Extending a lower bound as orbitals are added: 6 electrons in 6 orbitals of the molecule O=NC1CN1

The molecule C₂H₄N₂O (SMILES O=NC1CN1, with its heavy atoms numbered from the left). Bond lengths in Å: C3–C4 1.51; C4–N5 1.42; C4–H7 1.08. We keep 6 electrons in 6 localized RHF/6-31G orbitals, and freeze the other 32. Filled in the mean field: 1 = σ(C4–N5), 2 = σ(C4–H7), 3 = σ(C3–C4). Empty: 4 = σ*(C3–C4), 5 = σ*(C4–N5), 6 = σ*(C4–H7).

Let a_p and b_p remove an up and a down electron from orbital p, and E_pq = a_p†a_q + b_p†b_q. Then H = Σ h_pq E_pq + ½ Σ (pq|rs) (E_pq E_rs − δ_qr E_ps) is defined by these rounded integrals, with h_pq = h_qp and (pq|rs) = (qp|rs) = (rs|pq). Any others are set to zero. That can drop small repulsion integrals, apart from their mean field, which we add to h. With that and the rounding, this H is only a model of the active space. Energies are in millihartree.
h11 = −3100, h22 = −2970, h33 = −2890, h44 = −2186, h55 = −2241, h66 = −2052, h12 = −112, h13 = −228, h14 = 58, h15 = −242, h16 = −11, h23 = −126, h24 = 55, h25 = −61, h26 = −325, h34 = 298, h35 = −59, h36 = −17, h45 = −11, h46 = 6, h56 = −3
(11|11) = 708, (11|22) = 397, (11|33) = 403, (11|44) = 427, (11|55) = 649, (11|66) = 397, (22|22) = 697, (22|33) = 389, (22|44) = 419, (22|55) = 427, (22|66) = 644, (33|33) = 622, (33|44) = 581, (33|55) = 421, (33|66) = 386, (44|44) = 590, (44|55) = 450, (44|66) = 416, (55|55) = 647, (55|66) = 428, (66|66) = 645
(12|12) = 16, (13|13) = 15, (14|14) = 15, (15|15) = 169, (16|16) = 15, (23|23) = 17, (24|24) = 26, (25|25) = 26, (26|26) = 158, (34|34) = 147, (35|35) = 15, (36|36) = 15, (45|45) = 20, (46|46) = 22, (56|56) = 23
(11|12) = 19, (11|13) = 24, (11|14) = −36, (11|15) = −44, (11|25) = 36, (11|26) = 91, (11|34) = −65, (11|35) = 15, (11|36) = −12, (11|45) = −15, (11|46) = 19, (22|12) = 12, (22|15) = 100, (22|16) = 22, (22|23) = 16, (22|34) = −105, (22|36) = 20, (33|13) = 22, (33|14) = −11, (33|15) = 59, (33|16) = −12, (33|23) = 20, (33|24) = −33, (33|26) = 84, (33|34) = 13, (33|35) = 30, (33|45) = −25, (33|46) = −10, (33|56) = −18, (44|13) = 18, (44|15) = 72, (44|23) = 12, (44|24) = −22, (44|26) = 100, (44|35) = 24, (44|45) = −24, (44|56) = −17, (55|12) = 12, (55|13) = 20, (55|14) = −29, (55|15) = −20, (55|25) = 25, (55|26) = 104, (55|34) = −82, (55|35) = 14, (55|45) = −16, (55|46) = 17, (66|15) = 98, (66|16) = 17, (66|23) = 10, (66|26) = −13, (66|34) = −105, (66|36) = 15
(12|15) = 11, (12|16) = 13, (12|25) = 18, (12|26) = 10, (12|56) = 15, (13|14) = −12, (13|35) = 13, (13|45) = −14, (14|35) = −12, (14|45) = 14, (15|26) = 38, (15|34) = −52, (15|45) = −10, (16|25) = 14, (16|56) = 17, (23|24) = −19, (23|34) = −11, (23|36) = 14, (23|46) = −15, (24|36) = −14, (24|46) = 20, (25|56) = 20, (26|34) = −40, (26|56) = −10, (35|45) = −16, (36|46) = −16

We have numbered the empty orbitals roughly in order of falling occupation, from a preliminary diagonalization of the whole active space. We begin with orbitals 1 to 4, dropping every term of H that has another, and then bring back the others one at a time. H, E₀, the operators and the sums over orbitals always refer to the orbitals kept so far.

E₀ is the lowest energy of this finite-basis H for 6 electrons with total spin 0. ⟨H⟩ is linear in the moments γ_pq = ⟨E_pq⟩ and Γ(pq|rs) = ⟨E_pq E_rs⟩ − δ_qr γ_ps, the spin-free one- and two-electron reduced density matrices (RDMs). As H is real, we can take the state to be real, with γ_pq = γ_qp and Γ(pq|rs) = Γ(rs|pq) = Γ(qp|sr). Minimizing ⟨H⟩ over all values of the moments that meet a chosen set of necessary conditions is a semidefinite program, and gives a lower bound (the variational 2-RDM method, or bootstrap).

Our operators are the excitations E_pq, the triplet excitations M_pq = √6 b_p†a_q, the singlet pairs S_pq = b_q a_p + b_p a_q, the triplet pairs T_pq = √6 a_q a_p, the hole pairs S† and T†, and c_p = √2 a_p and c†. The square roots only clear fractions. Averaging a state over all directions of its spin leaves γ and Γ unchanged, so we always do so, for trial states too. Then γ and Γ determine the averages of our operators' products. Normal ordering gives
⟨E_pq†E_rs⟩ = δ_pr γ_qs + Γ(qp|rs)
⟨M_pq†M_rs⟩ = 3δ_pr γ_qs − Γ(qp|rs) − 2Γ(qs|rp)
⟨S_pq†S_rs⟩ = Γ(pr|qs) + Γ(ps|qr)
⟨T_pq†T_rs⟩ = Γ(pr|qs) − Γ(ps|qr)
For holes, add 2δ_pq w_rs + 2δ_rs w_pq − δ_ps w_rq − δ_rq w_ps to each Γ(pq|rs), where w = δ − γ.

The N-representability conditions that we impose are:
- Sum rules, two for the number of electrons and one for the total spin: Σ γ_pp = 6, Σ_r Γ(pq|rr) = 5γ_pq and Σ_r Γ(pr|rq) = −γ_pq.
- Box bounds: 0 ≤ γ_pp ≤ 2, 0 ≤ Γ(pp|qq) ≤ 4, and any other γ is within ±1 and Γ within ±2.
- ⟨A†A⟩ ≥ 0 for each single operator A above.
- The square O†O has ⟨O†O⟩ ≥ 0 for every real combination O of the operators in a chosen basis, so that their moment matrix ⟨A†B⟩ is positive semidefinite. It has a block for each type of operator, and the constant 1 counts as type E. Complete blocks give the P (S, T), Q (S†, T†) and G (E, M) conditions. With only two holes, as at the start, Q alone would already be exact.

This H is small enough to diagonalize, so we do that first. To make a trial state, we take the main kets of the exact lowest state, and optimize and round their amplitudes. This trial state, which we don't normalize, gives an upper bound. In its kets, pq creates the singlet pair a_p†b_q† + a_q†b_p†, and pp creates a_p†b_p†.
ψ = 100|11 22 33⟩ − 9|11 22 44⟩ − |11 33 44⟩ − |13 22 44⟩
Its energy is U ≈ −11247.146, and its correlation energy, counted from its first ket, is 14.1. The orbitals hold 2.00, 2.00, 1.98 and 0.02 electrons. By the gap we mean U minus the lower bound, and by a gain or loss a rise or fall of the lower bound. We also solve with complete blocks beforehand, and use that bound and E₀ to judge our progress and decide when to stop.

We start with the operators that come nearest to annihilating ψ, those whose ⟨A†A⟩ in ψ is under 0.3 times its average over all states with this number and spin:
Block E: all but the constant, E11, E22, E33, E41, E42 and E43
Block M: all but M41, M42 and M43
Block S: S14, S24, S34, S44
Block S†: all but S44†
Block T: T14, T24, T34
Block c: c4
Block c†: all but c4†
The bound is then −11613.

At each step we look for single operators or small groups that would rule out the current minimizer, and shortlist them, mainly by cheap estimates that use ψ. We try each candidate by solving again, and keep the one that raises the bound most per operator. Those that we show or work through are picked afterwards: the winner, and a sample that favours large gains and violations. Choices are made before rounding, and ties or very near ties are broken arbitrarily. Gains, losses and computed bounds follow from the rounded gaps, so a very small gain or loss shows as zero. Moments, matrix entries, weights and other diagnostics are each rounded from unrounded values, so they can disagree in the last digits, or show as zero when small. Numbers are computed in floating point unless they are called proved. Proved bounds are rounded outwards, and the windows between them come from the printed numbers, as do percentages. By the minimizer we mean the optimal moments, taken near their analytic centre if they aren't unique.

The dual solution is a certificate: it writes ⟨H⟩ as the bound plus nonnegative terms, such as weighted squares. A term's slack is its value in ψ, so the slacks add up to the gap and show where the bound, or ψ, falls short. In a tight certificate, an operator's square can therefore have a large weight only if the operator nearly annihilates ψ. A certificate's split into squares isn't unique, so squares that we quote in different places can come from different splits.

Step 1. The gap is 366. We try 25 candidates, and show 9.
Slack in each block or other part of the certificate, leaving out any that rounds to zero: box bounds 355, single operators 5, E 1, M 2, S 1, S† 2.
Terms with most slack, taking at most one from each block: 147(2 + Γ(34|34)) has 268.
(a) The minimizer has Γ(34|34) = −2 (−0.18 in ψ; coefficient 147 in ⟨H⟩, counting every term with this moment), γ33 = 2, γ44 = 0 and Γ(34|43) = 0. For O = E34 + 0.6 E43,
⟨O†O⟩ = [γ44 + Γ(34|43)] + 0.36[γ33 + Γ(34|43)] + 1.2Γ(34|34) = 0.00 + 0.72 − 2.40 = −1.68, against 0.52 in ψ.
Adding E43 would constrain Γ(34|34) and γ34, whose box-bound terms have slack 268 + 1 = 269. It gains 273.
(b) The minimizer has Γ(14|14) = −2 (0.00 in ψ; coefficient 15 in ⟨H⟩), γ11 = 2, Γ(11|44) = 0 and Γ(14|41) = 0. For O = M14 − 0.6 M41,
⟨O†O⟩ = [3γ44 − 2Γ(11|44) − Γ(14|41)] + 0.36[3γ11 − 2Γ(11|44) − Γ(14|41)] + 3.6Γ(14|14) = 0.00 + 2.16 − 7.20 = −5.04, against 2.1 in ψ.
Adding M41 would constrain Γ(14|14) and Γ(11|34), whose box-bound terms have slack 30 + 1 = 31. It gains 34.
(c) The minimizer has Γ(24|24) = −2 (−0.02 in ψ; coefficient 26 in ⟨H⟩), γ22 = 2, Γ(11|11) = 2, Γ(12|12) = 0, Γ(22|22) = 2 and Γ(44|44) = 0. For O = S11† + S22† + S44†,
⟨O†O⟩ = [4 − 4γ11 + 2Γ(11|11)] + [4 − 4γ22 + 2Γ(22|22)] + [4 − 4γ44 + 2Γ(44|44)] + 4Γ(12|12) + 4Γ(14|14) + 4Γ(24|24) = 0.00 + 0.00 + 4.00 + 0.00 − 8.00 − 8.00 = −12.00, against 3.9 in ψ.
Adding S44† would constrain Γ(34|34), Γ(24|24), Γ(14|14) and γ34, whose box-bound terms have slack 268 + 51 + 30 + 1 = 350. It gains 366.
Gains from other candidates: the constant → 4; E33 → 4; E41 → 34; M42 → 56; M43 → 284; S33 → 282.
We keep S44†, which puts a singlet pair into σ*(C3–C4). To see why S33† and S44† go together, note that S33†|11 22 44⟩ = S44†|11 22 33⟩. These kets have amplitudes −9 and 100 in ψ, so they cancel in S33† + 0.09 S44†. Its square averages to 0 in ψ, against 0.032 for S33† alone. The new certificate has S44† in the square of S33† + 0.18 S22† + 0.1 S11† + 0.1 S44† + …, with weight 375, and its cross terms with S44† supply all of the coefficient 147 of Γ(34|34) in ⟨H⟩.

With 1 operator added, the gap is 0.269. We stop here, and accept this gap against the 0.268 that complete blocks would leave. We try removing each operator in turn, and drop 24 that add little. We keep these, with a gap of 0.282:
Block E: E12, E14
Block M: all but M22, M24, M31, M41, M42, M43 and M44
Block S†: all but S12†

The sum-of-squares certificate for the conditions that we chose, rounded to rational numbers and verified in exact arithmetic, proves E₀ ≥ −11247.429.

With the trial state, we have proved −11247.429 ≤ E₀ ≤ −11247.146, a window of 0.283, or 2.0% of ψ's correlation energy. Our earlier diagonalization gave E₀ ≈ −11247.414, so the lower bound is off by 0.015 and the upper by 0.268.

Now bring back orbital 5, σ*(C4–N5). That can lower E₀, so the last lower bound need not hold.

As before, we first diagonalize H, solve with complete blocks, and make a trial state:
ψ = 500|11 22 33⟩ − 47|11 22 44⟩ − 46|22 33 55⟩ + 7|15 22 34⟩ − 6|11 33 44⟩ − 6|13 22 44⟩ − 6|13 22 45⟩ − 5|11 33 55⟩ − 5|13 22 55⟩ + 5|22 44 55⟩ − 4|11 22 45⟩ − 4|22 33 44⟩ − 4|22 33 45⟩
Its energy is U ≈ −11267.119, and its correlation energy, counted from its first ket, is 34. The orbitals hold 1.98, 2.00, 1.98, 0.02 and 0.02 electrons.

With the basis that we have, the bound is −15187.

No operator in the basis acts on the new orbital yet. So for as long as box bounds account for over 30% of the gap, we try whole classes of operators that do, and keep the class that gains most per operator if it closes at least a fifth of the gap. The gap is 3920.
Slack by part: box bounds 3888, single operators 5, M 13, S† 14.
Terms with most slack: 216(2 − Γ(11|15)) has 432; 168(2 − Γ(15|55)) has 336; 169(2 + Γ(15|15)) has 307.
The off-diagonal moments that lower the minimizer's energy most, relative to ψ, are γ34 = −1 (0.00 in ψ; coefficient 596 in ⟨H⟩), Γ(15|22) = −2 (0.00 in ψ; coefficient 200 in ⟨H⟩), Γ(15|15) = −2 (−0.18 in ψ; coefficient 169 in ⟨H⟩) and Γ(15|44) = −2 (0.00 in ψ; coefficient 144 in ⟨H⟩).
add | gain
E15, E25, E35, E45 | 540
E15, E25, E35, E45, E51, E52, E53, E54, E55 | 1809
E51, E52, E53, E54 | 422
M15, M25, M35, M45 | 1768
M15, M25, M35, M45, M51, M52, M53, M54, M55 | 3653
M51, M52, M53, M54 | 1713
S15, S25, S35, S45, S55 | 761
S15†, S25†, S35†, S45†, S55† | 2397
T15, T25, T35, T45 | 170
T15†, T25†, T35†, T45† | 190
We keep S15†, S25†, S35†, S45† and S55†.

The gap is 1523.
Terms with most slack: 80(2 − Γ(15|34)) has 154; 76(2 − Γ(15|43)) has 153; 72(2 − Γ(15|33)) has 144.
Off the diagonal, the energy is lowered most by γ15 = 1 (0.00 in ψ; coefficient −484 in ⟨H⟩), Γ(22|34) = 1.83 (0.00 in ψ; coefficient −210 in ⟨H⟩) and Γ(15|22) = −1.23 (0.00 in ψ; coefficient 200 in ⟨H⟩).
add | gain
E15, E25, E35, E45 | 251
E15, E25, E35, E45, E51, E52, E53, E54, E55 | 908
E51, E52, E53, E54 | 322
M15, M25, M35, M45 | 1039
M15, M25, M35, M45, M51, M52, M53, M54, M55 | 1449
M51, M52, M53, M54 | 729
S15, S25, S35, S45, S55 | 368
T15, T25, T35, T45 | 232
T15†, T25†, T35†, T45† | 147
We keep M15, M25, M35 and M45.

The gap is 484.
Terms with most slack: 80(2 − Γ(15|34)) has 154; the square of S35† − 0.81 S45† − 0.54 S14† − 0.44 S55† + … with weight 45 has 95; 43(2 − Γ(33|45)) has 85.
Off the diagonal, the energy is lowered most by Γ(15|34) = 2 (0.08 in ψ; coefficient −104 in ⟨H⟩), Γ(15|44) = −1.22 (0.00 in ψ; coefficient 144 in ⟨H⟩), γ15 = 0.33 (0.00 in ψ; coefficient −484 in ⟨H⟩) and Γ(33|45) = 2 (0.00 in ψ; coefficient −50 in ⟨H⟩).
add | gain
E15, E25, E35, E45 | 40
E15, E25, E35, E45, E51, E52, E53, E54, E55 | 294
E51, E52, E53, E54 | 157
M51, M52, M53, M54 | 160
M51, M52, M53, M54, M55 | 410
S15, S25, S35, S45, S55 | 60
T15, T25, T35, T45 | 38
T15†, T25†, T35†, T45† | 21
We keep M51, M52, M53, M54 and M55.

If a square averages to −v at the minimizer, forcing it up to zero should raise the bound by about kv²/2, where k is its stiffness. A new operator often gains more than that, since it allows other squares too. One extra solve gives the stiffness of every square: 1/k = gᵀ(∇²Φ)⁻¹g, where g is the gradient of that average with respect to the independent moments, and Φ = −μ Σ log det is the interior-point solver's barrier, summed over the blocks and scalar inequalities, at the central path's point with μ = gap/200. These estimates can be a poor guide, so we leave them out at steps where box bounds account for much of the gap.

Step 1. The gap is 74.0. We try 38 candidates, and show 11.
Slack by part: M 53, S† 21.
Terms with most slack: the square of M14 + 0.17 M53 + 0.16 M34 + 0.14 M15 + … with weight 180 has 23; the square of S14† − 0.56 S33† − 0.51 S11† + 0.37 S15† + … with weight 80 has 10.
(a) The minimizer has Γ(12|25) = 0.64 (0.00 in ψ; coefficient 36 in ⟨H⟩), γ22 = 1.99, γ55 = 0.08, Γ(11|55) = 0.01, Γ(15|22) = −0.37, Γ(15|51) = −0.01 and Γ(22|22) = 1.98. For O = M22 + 0.9 M15,
⟨O†O⟩ = [3γ22 − 3Γ(22|22)] + 0.81[3γ55 − 2Γ(11|55) − Γ(15|51)] − 1.8[2Γ(12|25) + Γ(15|22)] = 0.03 + 0.19 − 1.64 = −1.42, against 0.04 in ψ.
Adding M22 would give the enlarged matrix the lowest eigenvalue −0.85, whose eigenvector's square has stiffness 28, which suggests a gain of 10. It gains 17.4.
(b) The minimizer has Γ(14|35) = −0.97 (0.00 in ψ; coefficient −24 in ⟨H⟩), γ33 = 1.91, γ44 = 0.11, Γ(14|41) = −0.04 and Γ(35|53) = −0.04. For O = E14 + 0.4 E53,
⟨O†O⟩ = [γ44 + Γ(14|41)] + 0.16[γ33 + Γ(35|53)] + 0.8Γ(14|35) = 0.07 + 0.30 − 0.78 = −0.41, against 0.31 in ψ.
Adding E53 would give eigenvalue −0.37 and stiffness 200, so we expect 14. It gains 20.7.
Gains from other candidates: E32 → 4.6; E34 and E51 → 20.8; E54 → 6.8; M31 → 13.5; M43 → 18.3; M44 → 17.4; S12† → 15.1; T13, T14 and T45 → 25.4; T12† and T25† → 7.8.
We keep E53, which moves an electron from σ(C3–C4) to σ*(C4–N5).

Step 2. The gap is 53.3. We try 34 candidates, and show 12.
Terms with most slack: the square of E14 + 0.2 E53 + … with weight 153 has 12; the square of S13† − 0.8 S14† + 0.29 S11† − 0.23 S45† + … with weight 107 has 10; the square of M14 − 0.8 M13 − 0.63 M54 − 0.38 M33 + … with weight 62 has 7.
(a) The minimizer has Γ(12|24) = −0.17 (0.00 in ψ; coefficient 0 in ⟨H⟩) and Γ(14|22) = −0.11 (0.00 in ψ; coefficient 0 in ⟨H⟩). For A = S12† and B = S24†,
⟨A†A⟩ = 2 − γ11 − γ22 + Γ(11|22) + Γ(12|21) = 0
⟨A†B⟩ = −γ14 + Γ(12|24) + Γ(14|22) = −0.30, ⟨B†B⟩ = 2 − γ22 − γ44 + Γ(22|44) + Γ(24|42) = 0.02
So O = A + B has ⟨O†O⟩ = −0.58, against less than 0.001 in ψ.
Adding S12† would give eigenvalue −0.41 and stiffness 33, so we expect 2.8. It gains 7.7.
(b) The minimizer has Γ(14|45) = −0.60 (0.00 in ψ; coefficient 28 in ⟨H⟩), γ44 = 0.08, Γ(14|41) = 0.00 and Γ(45|54) = −0.01. For O = E14 + E54,
⟨O†O⟩ = [γ44 + Γ(14|41)] + [γ44 + Γ(45|54)] + 2Γ(14|45) = 0.08 + 0.07 − 1.20 = −1.05, against 0.02 in ψ.
Adding E54 would give eigenvalue −0.55 and stiffness 29, so we expect 4.4. It gains 4.0.
Gains from other candidates: E32 → 2.4; E44 → 1.4; M22 → 7.7; M24 → 6.9; M31 → 6.5; M43 → 6.0; M44 → 7.7; S14 and S45 → 2.8; T12† and T25† → 4.1; T23† and T34† → 3.5.
We keep S12†, which puts a singlet pair into σ(C4–N5) and σ(C4–H7). Since S12† puts an electron into the nearly full σ(C4–H7), it nearly annihilates ψ, and its square averages to about 0 there. The new certificate has S12† in the square of S12† + 0.42 S23† + 0.37 S15† + 0.15 S11† + …, with weight 156, and its cross terms with S12† supply −130 of the coefficient −456 of γ13 in ⟨H⟩.

Step 3. The gap is 45.6. We try 35 candidates, and show 10.
Slack by part: single operators 0.3, E 10.4, M 19.9, S† 15.0.
(a) The minimizer has Γ(25|54) = 0.14 (0.00 in ψ; coefficient 0 in ⟨H⟩), Γ(22|44) = 0.12 (0.04 in ψ), γ44 = 0.06, γ55 = 0.05, Γ(24|42) = −0.06, Γ(24|55) = −0.07 and Γ(55|55) = 0.04. For O = M24 + 0.9 M55,
⟨O†O⟩ = [3γ44 − 2Γ(22|44) − Γ(24|42)] + 0.81[3γ55 − 3Γ(55|55)] − 1.8[Γ(24|55) + 2Γ(25|54)] = 0.00 + 0.02 − 0.38 = −0.36, against 0.006 in ψ.
Adding M24 would give eigenvalue −0.26 and stiffness 47, so we expect 1.6. It gains 3.6.
(b) The minimizer has Γ(15|34) = 0.62 (0.08 in ψ; coefficient −104 in ⟨H⟩). For A = E15, B = E34, C = E43 and D = E51,
⟨A†A⟩ = γ55 + Γ(15|51) = 0.04
⟨A†B⟩ = Γ(15|43) = 0.02, ⟨B†B⟩ = γ44 + Γ(34|43) = 0.05
⟨A†C⟩ = Γ(15|34) = 0.62, ⟨B†C⟩ = Γ(34|34) = −0.30, ⟨C†C⟩ = γ33 + Γ(34|43) = 1.94
⟨A†D⟩ = Γ(15|15) = −0.30, ⟨B†D⟩ = Γ(15|34) = 0.62, ⟨C†D⟩ = Γ(15|43) = 0.02, ⟨D†D⟩ = γ11 + Γ(15|51) = 1.93
So O = A − B − 0.4C + 0.4D has ⟨O†O⟩ = −0.81, against 0.29 in ψ.
Adding E15, E34, E43 and E51 would give eigenvalue −0.35 and stiffness 300, so we expect 18. They gain 31.3.
Gains from other candidates: E15, E34 and E43 → 21.2; E15 and E43 → 13.6; E24 → 0.2; M22 → 1.0; M42 → 0.4; M43 → 4.0; T13, T25 and T45 → 2.8; T23† and T34† → 2.4.
We keep E15, E34, E43 and E51. Note that E15|22 33 55⟩ = E51|11 22 33⟩. These kets have amplitudes −46 and 500 in ψ, so they cancel in E15 + 0.092 E51. Its square averages to 0.0035 in ψ, against 0.020 for E15 alone. The new certificate has E51 in the square of E15 − 0.42 E34 + 0.2 E14 + 0.14 E51 + …, with weight 223, and its cross terms with E51 supply −26 of the coefficient −104 of Γ(15|34) in ⟨H⟩.

In tables, O combines the new operators, and perhaps some already in the basis, so that its square has a negative average at the minimizer.

Steps 4 to 8, showing only what we keep:
step | gap | add | O | ⟨O†O⟩ | in ψ | gain
4 | 14.27 | M24 | M24 + 0.8 M55 | −0.16 | 0.005 | 5.10
5 | 9.17 | E11, E33, E44, E55 | E44 − E55 − 0.8 E11 + 0.8 E33 | −0.047 | 0.0070 | 2.69
6 | 6.48 | M31 | M11 + M31 − M33 | −0.027 | 0.045 | 0.69
7 | 5.79 | M43 | M15 − M34 + 0.14 M43 − 0.1 M51 | −0.032 | 0.011 | 0.94
8 | 4.85 | E13, E31, E54 | E13 − 0.9 E54 − 0.3 E31 | −0.024 | 0.014 | 1.44

With 30 operators added, the gap is 3.41. We stop here to keep the program small. We try removing each operator in turn, and drop E14 and E53, which add little. The gap is then 3.51.

The sum-of-squares certificate for the conditions that we chose, rounded to rational numbers and verified in exact arithmetic, proves E₀ ≥ −11270.63.

With the trial state, we have proved −11270.63 ≤ E₀ ≤ −11267.11, a window of 3.52, or 10% of ψ's correlation energy. Our earlier diagonalization gave E₀ ≈ −11267.46, so the lower bound is off by 3.17 and the upper by 0.35.

Now bring back orbital 6, σ*(C4–H7).

As before, we first diagonalize H, solve with complete blocks, and make a trial state:
ψ = 500|11 22 33⟩ − 46|11 22 44⟩ − 46|22 33 55⟩ − 43|11 33 66⟩ − 7|13 22 45⟩ − 6|11 23 46⟩ + 6|12 33 56⟩ − 6|13 22 44⟩ + 6|15 22 34⟩ − 5|11 33 44⟩ − 5|11 33 55⟩ − 5|13 22 55⟩ + 5|22 44 55⟩ − 4|11 22 45⟩ − 4|11 22 55⟩ + 4|11 26 34⟩ + 4|11 44 66⟩ − 4|22 33 44⟩ − 4|22 33 45⟩ + 4|33 55 66⟩ − 3|15 26 33⟩ − 2|11 22 66⟩ − 2|22 33 66⟩ − |15 34 66⟩
Its energy is U ≈ −11284.685, and its correlation energy, counted from its first ket, is 52. The orbitals hold 1.98, 1.98, 1.98, 0.02, 0.02 and 0.02 electrons.

With the basis that we have, the bound is −15331.

The gap is 4046.
Slack by part: box bounds 4009, single operators 4, E 7, M 12, S† 14.
Off the diagonal, the energy is lowered most by Γ(26|55) = −2 (0.00 in ψ; coefficient 208 in ⟨H⟩), Γ(26|44) = −2 (0.00 in ψ; coefficient 200 in ⟨H⟩), Γ(11|26) = −2 (0.00 in ψ; coefficient 182 in ⟨H⟩) and Γ(26|33) = −2 (0.00 in ψ; coefficient 168 in ⟨H⟩).
add | gain
E16, E26, E36, E46, E56 | 1598
E16, E26, E36, E46, E56, E61, E62, E63, E64, E65, E66 | 2908
E61, E62, E63, E64, E65 | 1275
M16, M26, M36, M46, M56 | 2299
M16, M26, M36, M46, M56, M61, M62, M63, M64, M65, M66 | 3879
M61, M62, M63, M64, M65 | 2384
S16, S26, S36, S46, S56, S66 | 543
S16†, S26†, S36†, S46†, S56†, S66† | 2888
T16, T26, T36, T46, T56 | 10
T16†, T26†, T36†, T46†, T56† | 4
We keep S16†, S26†, S36†, S46†, S56† and S66†.

The gap is 1158.
Terms with most slack: 52(2 − Γ(26|34)) has 101; 50(2 + Γ(23|46)) has 101.
Off the diagonal, the energy is lowered most by Γ(26|55) = −2 (0.00 in ψ; coefficient 208 in ⟨H⟩), Γ(26|44) = −2 (0.00 in ψ; coefficient 200 in ⟨H⟩), Γ(26|43) = 2.00 (−0.01 in ψ; coefficient −80 in ⟨H⟩) and Γ(26|34) = 2 (0.05 in ψ; coefficient −80 in ⟨H⟩).
add | gain
E16, E26, E36, E46, E56 | 972
E16, E26, E36, E46, E56, E61, E62, E63, E64, E65, E66 | 1114
E61, E62, E63, E64, E65 | 833
M16, M26, M36, M46, M56 | 923
M16, M26, M36, M46, M56, M61, M62, M63, M64, M65, M66 | 1089
M61, M62, M63, M64, M65 | 785
S16, S26, S36, S46, S56, S66 | 70
T16, T26, T36, T46, T56 | 9
T16†, T26†, T36†, T46†, T56† | 0
We keep E16, E26, E36, E46 and E56.

Steps 1 and 2, showing only what we keep:
step | gap | add | O | ⟨O†O⟩ | in ψ | gain
1 | 186.4 | 1 | E55 + 0.6 E11 + 0.6 E26 − 1.2 | −0.10 | 0.013 | 73.6
2 | 112.8 | E65 | E12 + E65 | −3.9 | 0.04 | 27.7

Step 3. The gap is 85.1. We try 29 candidates, and show 8.
Slack by part: box bounds 5, single operators 4, E 19, M 5, S† 52.
Terms with most slack: the square of S22† + 0.52 S15† + 0.49 S26† − 0.43 S34† + … with weight 57 has 40; the square of E26 − 0.45 E34 + 0.42 E55 − 1.21 + … with weight 183 has 10.
(a) The minimizer has Γ(24|63) = −1.99 (0.00 in ψ; coefficient −28 in ⟨H⟩), γ44 = 0.05, γ66 = 0.04, Γ(24|42) = −0.05 and Γ(36|63) = −0.03. For O = E24 + E36,
⟨O†O⟩ = [γ44 + Γ(24|42)] + [γ66 + Γ(36|63)] + 2Γ(24|63) = 0.00 + 0.01 − 3.98 = −3.97, against less than 0.01 in ψ.
Adding E24 would give eigenvalue −2.0 and stiffness 6.1, so we expect 12. It gains 14.3.
(b) The minimizer has Γ(23|64) = 2 (0.00 in ψ; coefficient −30 in ⟨H⟩), Γ(22|66) = 0.01, Γ(26|62) = 0.01, Γ(33|44) = 0.03 and Γ(34|43) = −0.01. For O = T26 − T34,
⟨O†O⟩ = [Γ(22|66) − Γ(26|62)] + [Γ(33|44) − Γ(34|43)] − 2[Γ(23|64) − Γ(24|63)] = 0.00 + 0.04 − 7.98 = −7.94, against less than 0.01 in ψ.
Adding T26 and T34 would give eigenvalue −4.0 and stiffness 1.5, so we expect 12. They gain 4.0.
Gains from other candidates: E25 → 4.5; E64 → 31.6; E66 → 12.4; M46 and M64 → 38.3; M65 → 4.2; S44 and S66 → 22.8.
We keep E64, which moves an electron from σ*(C3–C4) to σ*(C4–H7). Since E64 takes an electron from the nearly empty σ*(C3–C4), it nearly annihilates ψ, and its square averages to only 0.022 there. The new certificate has E64 in the square of E64 − 0.76 E33 + 0.25 E46 + 1.02 + …, with weight 32, and its cross terms with E64 supply 16 of the coefficient 22 of Γ(46|46) in ⟨H⟩.

Step 4. The gap is 53.5. We try 29 candidates, and show 10.
Slack by part: box bounds 5, single operators 5, E 15, M 4, S† 25.
(a) The minimizer has Γ(24|63) = −1.99 (0.00 in ψ; coefficient −28 in ⟨H⟩), γ33 = 1.96, γ66 = 0.04, Γ(22|33) = 3.79, Γ(23|32) = −1.88, Γ(23|64) = 2, Γ(44|66) = 0.02 and Γ(46|64) = −0.01. For O = M23 − M46,
⟨O†O⟩ = [3γ33 − 2Γ(22|33) − Γ(23|32)] + [3γ66 − 2Γ(44|66) − Γ(46|64)] + 2[Γ(23|64) + 2Γ(24|63)] = 0.18 + 0.09 − 3.96 = −3.69, against 0.10 in ψ.
Adding M46 would give eigenvalue −2.0 and stiffness 9.1, so we expect 18. It gains 10.2.
(b) The minimizer has Γ(26|26) = −0.38 (−0.17 in ψ; coefficient 158 in ⟨H⟩) and Γ(26|34) = 0.17 (0.05 in ψ; coefficient −80 in ⟨H⟩). For A = E26, B = E34, C = E43 and D = E62,
⟨A†A⟩ = γ66 + Γ(26|62) = 0.050
⟨A†B⟩ = Γ(26|43) = −0.015, ⟨B†B⟩ = γ44 + Γ(34|43) = 0.05
⟨A†C⟩ = Γ(26|34) = 0.17, ⟨B†C⟩ = Γ(34|34) = −0.24, ⟨C†C⟩ = γ33 + Γ(34|43) = 1.95
⟨A†D⟩ = Γ(26|26) = −0.38, ⟨B†D⟩ = Γ(26|34) = 0.17, ⟨C†D⟩ = Γ(26|43) = −0.02, ⟨D†D⟩ = γ22 + Γ(26|62) = 1.94
So O = A − 0.6B − 0.2C + 0.2D has ⟨O†O⟩ = −0.075, against 0.051 in ψ.
Adding E62 would give eigenvalue −0.090 and stiffness 180, so we expect 0.7. It gains 18.5.
(c) The minimizer has Γ(22|66) = 0.01, Γ(26|62) = 0.01, Γ(33|44) = 0.04 and Γ(34|43) = −0.01. For O = T26 − T34,
⟨O†O⟩ = [Γ(22|66) − Γ(26|62)] + [Γ(33|44) − Γ(34|43)] − 2[Γ(23|64) − Γ(24|63)] = 0.00 + 0.05 − 7.98 = −7.93, against less than 0.01 in ψ.
Adding T26 and T34 would give eigenvalue −4.0 and stiffness 2.2, so we expect 18. They gain 4.0.
Gains from other candidates: E22 → 8.5; E24 → 10.7; E66 → 8.5; M56 → 8.7; M64 → 6.2; M66 → 2.5; T26† and T34† → 4.0.
We keep E62, which moves an electron from σ(C4–H7) to σ*(C4–H7). Note that E26|11 33 66⟩ = E62|11 22 33⟩. These kets have amplitudes −43 and 500 in ψ, so they cancel in E26 + 0.086 E62. Its square averages to 0.0027 in ψ, against 0.017 for E26 alone. The new certificate has E62 in the square of E26 + 0.43 E55 + 0.16 E62 − 1.37 + …, with weight 241, and its cross terms with E62 supply 76 of the coefficient 158 of Γ(26|26) in ⟨H⟩.

Step 5. The gap is 35.0. We try 29 candidates, and show 9.
Slack by part: box bounds 4.7, single operators 3.1, E 7.0, M 3.8, S† 16.4.
add | lowest eigenvector of the enlarged matrix | eigenvalue −v | eigenvector's square in ψ | k | kv²/2 | gain
E22 | 0.5 E22 + 0.4 E36 − 0.3 E64 + 0.3 E65 + … | −0.12 | 0.022 | 280 | 2.0 | 3.8
E24 | 0.7 E24 + 0.7 E36 + 0.05 E46 + 0.03 E26 + … | −2.0 | <0.01 | 13 | 26 | 8.8
M44 | 0.8 M44 + 0.6 M24 − 0.1 M34 − 0.1 M35 + … | −0.11 | 0.009 | 130 | 0.8 | 2.6
M46 | 0.7 M46 − 0.7 M23 − 0.1 M24 + 0.05 M55 + … | −2.0 | 0.05 | 13 | 26 | 8.3
M56 | 0.7 M56 − 0.5 M25 − 0.3 M55 + 0.2 M54 + … | −0.52 | 0.035 | 16 | 2.2 | 5.7
M64 | 0.7 M32 − 0.7 M64 − 0.05 M55 + 0.03 M23 + … | −1.9 | 0.06 | 12 | 22 | 5.3
S26, S44, S55 | 0.7 S26 + 0.5 S55 + 0.5 S44 | −0.35 | 0.022 | 190 | 12 | 6.9
T26, T34 | 0.7 T26 − 0.7 T34 | −4.0 | <0.01 | 3.1 | 25 | 4.0
T26†, T34† | 0.7 T34† − 0.7 T26† | −4.0 | <0.01 | 3.1 | 25 | 3.9
We keep E24, which moves an electron from σ*(C3–C4) to σ(C4–H7).

Steps 6 to 14, showing only what we keep:
step | gap | add | O | ⟨O†O⟩ | in ψ | gain
6 | 26.17 | E25 | E25 + 0.9 E56 | −0.29 | 0.015 | 7.39
7 | 18.78 | M62 | M15 − 0.9 M34 + 0.1 M43 − 0.1 M51 − 0.1 M62 | −0.052 | 0.040 | 2.22
8 | 16.56 | M26 | M26 + M35 | −3.9 | 0.05 | 3.26
9 | 13.30 | E23 | E23 − E64 | −0.029 | 0.015 | 1.65
10 | 11.65 | E21 | E21 + 0.9 E65 − 0.7 E23 − 0.5 E12 | −0.017 | 0.024 | 1.05
11 | 10.60 | E32 | E32 − 0.9 E23 − 0.8 E46 + 0.6 E64 | −0.022 | 0.017 | 0.92
12 | 9.68 | M44 | M44 − 0.5 M11 − 0.4 M45 | −0.023 | 0.014 | 0.86
13 | 8.82 | M22 | M22 + 0.6 M11 − 0.6 M44 | −0.018 | 0.0081 | 0.43
14 | 8.39 | E35 | E35 − 0.9 E46 | −0.12 | 0.015 | 0.35

With 25 operators added, the gap is 8.04. We stop here to keep the program small. We try removing each operator in turn, and drop 9 that add little. We keep these, with a gap of 8.51:
Block E: all but E14, E22, E41, E42, E45, E52, E53, E61, E63 and E66
Block M: all but M12, M16, M23, M24, M36, M41, M42, M46, M52, M56, M61, M63, M64, M65 and M66
Block S†: all but S16†, S24†, S25†, S35† and S36†

The sum-of-squares certificate for the conditions that we chose, rounded to rational numbers and verified in exact arithmetic, proves E₀ ≥ −11293.20. These are some of its main squares:
weight | operator | slack
384 | E15 − 0.16 E11 − 0.15 E55 + 0.51 + … | 0.4
357 | E11 + 0.96 E55 + 0.38 E44 − 2.7 + … | 0.6
310 | E34 − 0.19 E26 + 0.18 E33 − 0.36 + … | 0.4
270 | E26 + 0.26 E44 + 0.22 E33 − 0.44 + … | 0.2
242 | E33 + 0.93 E44 + 0.32 E13 − 2 + … | 0.6
The sum E11 + E55 counts the electrons in σ(C4–N5) and σ*(C4–N5) together, and that number fluctuates much less than its parts: its variance is 0.0017 in ψ, against 0.037 for E11 alone.

With the trial state, we have proved −11293.20 ≤ E₀ ≤ −11284.68, a window of 8.52, or 16% of ψ's correlation energy. Our earlier diagonalization gave E₀ ≈ −11285.23, so the lower bound is off by 7.97 and the upper by 0.55.

Here is a summary, with the gaps that complete blocks would leave, alone and with the T1 and T2 conditions (⟨O†O + OO†⟩ ≥ 0 for every cubic O):
orbitals | operators kept | gap | with P, Q and G | with T1 and T2 too
4 | 20 | 0.282 | 0.268 | 0.268
5 | 48 | 3.51 | 1.507 | 0.344
6 | 64 | 8.51 | 4.16 | 0.587